A particle on a graph of six sites and eight bonds with one lead

A particle hops with amplitude −1 along the bonds 1–2, 2–3, 2–4, 2–5, 3–4, 3–5, 4–5, 5–6, and along semi-infinite chains: one at site 5. The graph's sites have energies ε, and the chains' sites 0. Is the bottom of the spectrum, E₀, a bound state below the band edge −2?
  (a) ε = (1, 0, 0, 0, 1, 0)
  (b) ε = (−1, 0, 0, −1, −1, −1)
  (c) ε = (0, 0, 0, 0, 0, 0)
  (d) ε = (0, 2, 1, 0, 0, 1)

Bounds are rounded outwards (lower ones down, upper ones up). Percentages come from the rounded numbers as printed.

(a) No hopping is positive, so for any positive ψ, H minus the ratios Hψ/ψ is a sum of squares. The least ratio is therefore a lower bound, even if ψ is not normalizable. Let ψ change by a factor x with each step out along a chain, where the ratio is then −x − 1/x. With x = 2/5 and ψ = (8, 30, 28, 28, 27, 9), Hψ on the graph is
  8 − 30 = −22, −8 − 28 − 28 − 27 = −91, −30 − 28 − 27 = −85, −30 − 28 − 27 = −85, 27 − 30 − 28 − 28 − 9 − 54/5 = −394/5, −27
The least ratio is −85/28 there and −29/10 outside, so E₀ ≥ −85/28 ≥ −3.0358.

For an upper bound, take x = 2/5 and ψ = (2, 8, 7, 7, 7, 2). A chain at site i has the amplitudes ψᵢx, ψᵢx², …, which add ψᵢ²x²/(1 − x²) to the squared norm and −2ψᵢ²x/(1 − x²) to the energy. Over the chains Σψᵢ² = 49, so ⟨H⟩ = [−2(16 + 56 + 56 + 56 + 49 + 49 + 49 + 14) + 4 + 49 − 49·(20/21)]/[219 + 49·(4/21)] = −2051/685 ≤ −2.9941. As that is below −2, the particle binds.

Hence −3.0358 ≤ E₀ ≤ −2.9941, a gap of 4.2% of the trial state's binding energy (2.9941 − 2 = 0.9941). Numerically (uncertified) E₀ ≈ −3.0002, so the lower bound has 85% of the slack.

(b) With x = 2/7 and ψ = (6, 17, 16, 20, 24, 9), Hψ is
  −6 − 17 = −23, −6 − 16 − 20 − 24 = −66, −17 − 20 − 24 = −61, −20 − 17 − 16 − 24 = −77, −24 − 17 − 16 − 20 − 9 − 48/7 = −650/7, −9 − 24 = −33
The least ratio is −66/17 there and −53/14 outside, so E₀ ≥ −66/17 ≥ −3.8824.

For an upper bound, take x = 2/7 and ψ = (2, 6, 5, 7, 8, 3). Over the chains Σψᵢ² = 64, so ⟨H⟩ = [−2(12 + 30 + 42 + 48 + 35 + 40 + 56 + 24) − 4 − 49 − 64 − 9 − 64·(28/45)]/[187 + 64·(4/45)] = −1148/299 ≤ −3.8394. As that is below −2, the particle binds.

Hence −3.8824 ≤ E₀ ≤ −3.8394, a gap of 2.3% of the trial state's binding energy (3.8394 − 2 = 1.8394). Numerically E₀ ≈ −3.8459, so the lower bound has 85% of the slack.

(c) With x = 4/11 and ψ = (7, 23, 21, 21, 25, 8), Hψ is
  −23, −7 − 21 − 21 − 25 = −74, −23 − 21 − 25 = −69, −23 − 21 − 25 = −69, −23 − 21 − 21 − 8 − 100/11 = −903/11, −25
The least ratio is −23/7 there and −137/44 outside, so E₀ ≥ −23/7 ≥ −3.2858.

For an upper bound, take x = 1/3 and ψ = (2, 6, 6, 6, 7, 2). Over the chains Σψᵢ² = 49, so ⟨H⟩ = [−2(12 + 36 + 36 + 42 + 36 + 42 + 42 + 14) − 49·(3/4)]/[165 + 49·(1/8)] = −4454/1369 ≤ −3.2534. As that is below −2, the particle binds.

Hence −3.2858 ≤ E₀ ≤ −3.2534, a gap of 2.6% of the trial state's binding energy (3.2534 − 2 = 1.2534). Numerically E₀ ≈ −3.2579, so the lower bound has 86% of the slack.

(d) With x = 4/9 and ψ = (7, 17, 19, 24, 30, 8), Hψ is
  −17, 34 − 7 − 19 − 24 − 30 = −46, 19 − 17 − 24 − 30 = −52, −17 − 19 − 30 = −66, −17 − 19 − 24 − 8 − 40/3 = −244/3, 8 − 30 = −22
The least ratio is −11/4 there and −97/36 outside, so E₀ ≥ −11/4 = −2.75.

For an upper bound, take x = 3/7 and ψ = (2, 5, 6, 7, 9, 2). Over the chains Σψᵢ² = 81, so ⟨H⟩ = [−2(10 + 30 + 35 + 45 + 42 + 54 + 63 + 18) + 50 + 36 + 4 − 81·(21/20)]/[199 + 81·(9/40)] ≤ −2.7117. As that is below −2, the particle binds.

Hence −2.75 ≤ E₀ ≤ −2.7117, a gap of 5.4% of the trial state's binding energy (2.7117 − 2 = 0.7117). Numerically E₀ ≈ −2.7181, so the lower bound has 83% of the slack.